The vertical singlet–triplet gap of phosphonium, by partitioning

Phosphonium, PH₄⁺, is a regular tetrahedron with twofold axes x, y and z. It has P–H = 1.41 Å. Ĥ is the Coulomb Hamiltonian of 8 electrons (10 more are frozen) in 8 orbitals: 3a₁² 2t₂⁶ of Hartree–Fock (RHF) in cc-pVDZ, and the 4 virtual combinations closest to the STO-3G space. Its rounded integrals define a finite-basis problem, not the continuum one. Energies are in mEh, with totals counted from E(RHF) = −342.785 Eh. The Fock levels are 3a₁ −1173 (63% on P), 2t₂ −831 (54% on H), 4a₁ 120 (63% on H) and 3t₂ 168 (54% on P). Percentages are uncertified weights of orbitals on sets of like atoms and, below, of vectors in excitations i → a of the RHF determinant (only the largest are listed). The active orbitals are then relaxed to minimize the mean energy of the two states below (CASSCF), and keep their names.

Bound G = E(triplet) − E(singlet) between the lowest states of each spin in these orbitals (labels in D₂), from growing sets of perturbatively selected configurations. Bounds are rounded outwards. Widths are taken from the printed bounds; other table entries, intermediate steps and diagnostics use unrounded values.

As an exception, the bounds on G come from the printed bounds on the two energies. The Ritz bound U is rounded up.

Each set starts from the heaviest configuration in its spin's lowest state, as found by an untimed diagonalization. The kept configurations give a Ritz bound U, with residual r. Replacing Ĥ's block among the others by anything smaller gives a lower bound, as a small Schur complement. Two choices are a flat floor q, and a scaled diagonal U + κ(D − U), with D each configuration's mean energy. The best q and κ are found from that whole block, and proved by Cholesky factorizations. For small r, the scaled bound is usually about U − e₂/κ, where e₂ = Σr²/(D − U) is the second-order correction.

The singlet (468 ¹A states) starts from RHF's occupations. Its largest second-order terms are 25.4 (2t₂² → 3t₂²), 8.51 (3a₁ 2t₂ → 4a₁ 3t₂) and 8.44 (2t₂² → 4a₁ 3t₂). With a residual norm of 257.68 and q = 430, the flat bound is 216.60 − √(213.40² + 257.68²) ≈ −118.0.
kept | ms | U | ‖r‖ | q | flat bound | e₂ | κ | scaled bound | state that limits κ
1 | 95 | 3.2 | 258 | 430 | −118.0 | 52.6 | 0.57 | −79.3 | 26% 2t₂² → 3t₂²
5 | 99 | −3.4 | 250 | 430 | −119.4 | 48.2 | 0.58 | −79.4 | 48% 2t₂ → 3t₂
15 | 93 | −18.4 | 219 | 456 | −107.4 | 36.5 | 0.61 | −75.4 | 15% 2t₂² → 3t₂²
43 | 96 | −48.4 | 69.1 | 1205 | −52.6 | 2.11 | 0.67 | −51.9 | 9.9% 3a₁ 2t₂³ → 4a₁ 3t₂³
100 | 110 | −49.5 | 53.6 | 1292 | −51.8 | 1.18 | 0.69 | −51.3 | 21% 2t₂³ → 3t₂³
212 | 200 | −50.61 | 20.8 | 1351 | −50.95 | 0.154 | 0.74 | −50.84 | 20% 2t₂³ → 3t₂³
With 100 kept, the scaled bound is 0.52 under the uncertified −50.778, and the flat one 1.0. Plain U − e₂ is no bound: with 1 kept it gives −49.4, above that −50.778.

The triplet (576 ³A states) starts from 2t₂ → 3t₂. Left outside is a state that is 91% 2t₂ → 3t₂, too low for a useful κ. With a residual norm of 269.11 and q = 350, the flat bound is 402.31 − √(52.31² + 269.11²) ≈ 128.1.
kept | ms | U | ‖r‖ | q | flat bound | e₂ | κ | scaled bound | state that limits κ
1 | 85 | 454.7 | 269 | 350 | 128.1 | – | – | – | 91% 2t₂ → 3t₂
7 | 170 | 382.2 | 250 | 852 | 272.9 | 52.2 | 0.54 | 295.8 | 21% 2t₂² → 3t₂²
16 | 160 | 377.1 | 241 | 857 | 275.6 | 47.7 | 0.56 | 299.7 | 18% 2t₂² → 3t₂²
51 | 160 | 359.5 | 210 | 1141 | 305.0 | 32.9 | 0.62 | 308.0 | 15% 2t₂³ → 3t₂³
120 | 160 | 330.2 | 98.1 | 1469 | 321.3 | 5.31 | 0.69 | 322.2 | 13% 3a₁ 2t₂² → 3t₂³
260 | 280 | 325.8 | 48.2 | 1624 | 323.8 | 0.988 | 0.77 | 324.4 | 18% 3a₁ 2t₂² → 3t₂³
With 120 kept, the scaled bound is 2.5 under the uncertified 324.696, and the flat one 3.4. Plain U − e₂ is no bound: with 7 kept it gives 330.0, above that 324.696. Ignoring the signs outside the kept 120, as Gershgorin's discs do, would cut κ from 0.69 to 0.02.

Factorizations show that no other symmetry of either spin in this space falls below its bound. Row by row, with the better lower bound, G lies in [124.9, 534.0], [299.2, 461.6], [318.1, 452.5], [356.4, 411.4], [371.7, 381.5] and [375.01, 376.64]. The last is [10.204, 10.249] eV, with a width of 0.43% of the uncertified |G| = 375.5 mEh. In this space the singlet is lower, as row 1 is the first to show.

Varying P–H, with new orbitals and about 45% kept:
P–H | singlet | energy | triplet | energy | G
1.20 Å | ¹A, 97% RHF's occupations | [63.10, 63.23] | ³A, 94% 2t₂ → 3t₂ | [530.58, 531.37] | [467.35, 468.27]
1.41 Å | ¹A, 95% RHF's occupations | [−50.84, −50.61] | ³A, 91% 2t₂ → 3t₂ | [324.4, 325.8] | [375.01, 376.64]
1.60 Å | ¹A, 93% RHF's occupations | [−15.32, −14.70] | ³B₁, 58% 2t₂ → 4a₁ | [279.3, 281.1] | [294.00, 296.42]
1.90 Å | ¹A, 84% RHF's occupations | [120.6, 123.3] | ³B₁, 66% 2t₂ → 4a₁ | [283.7, 287.3] | [160.4, 166.7]
2.30 Å | ¹A, 63% RHF's occupations | [288.4, 297.8] | ³B₁, 55% 2t₂ → 4a₁ | [340.4, 356.1] | [42.6, 67.7]

So G falls at each step from 1.20 Å to 2.30 Å.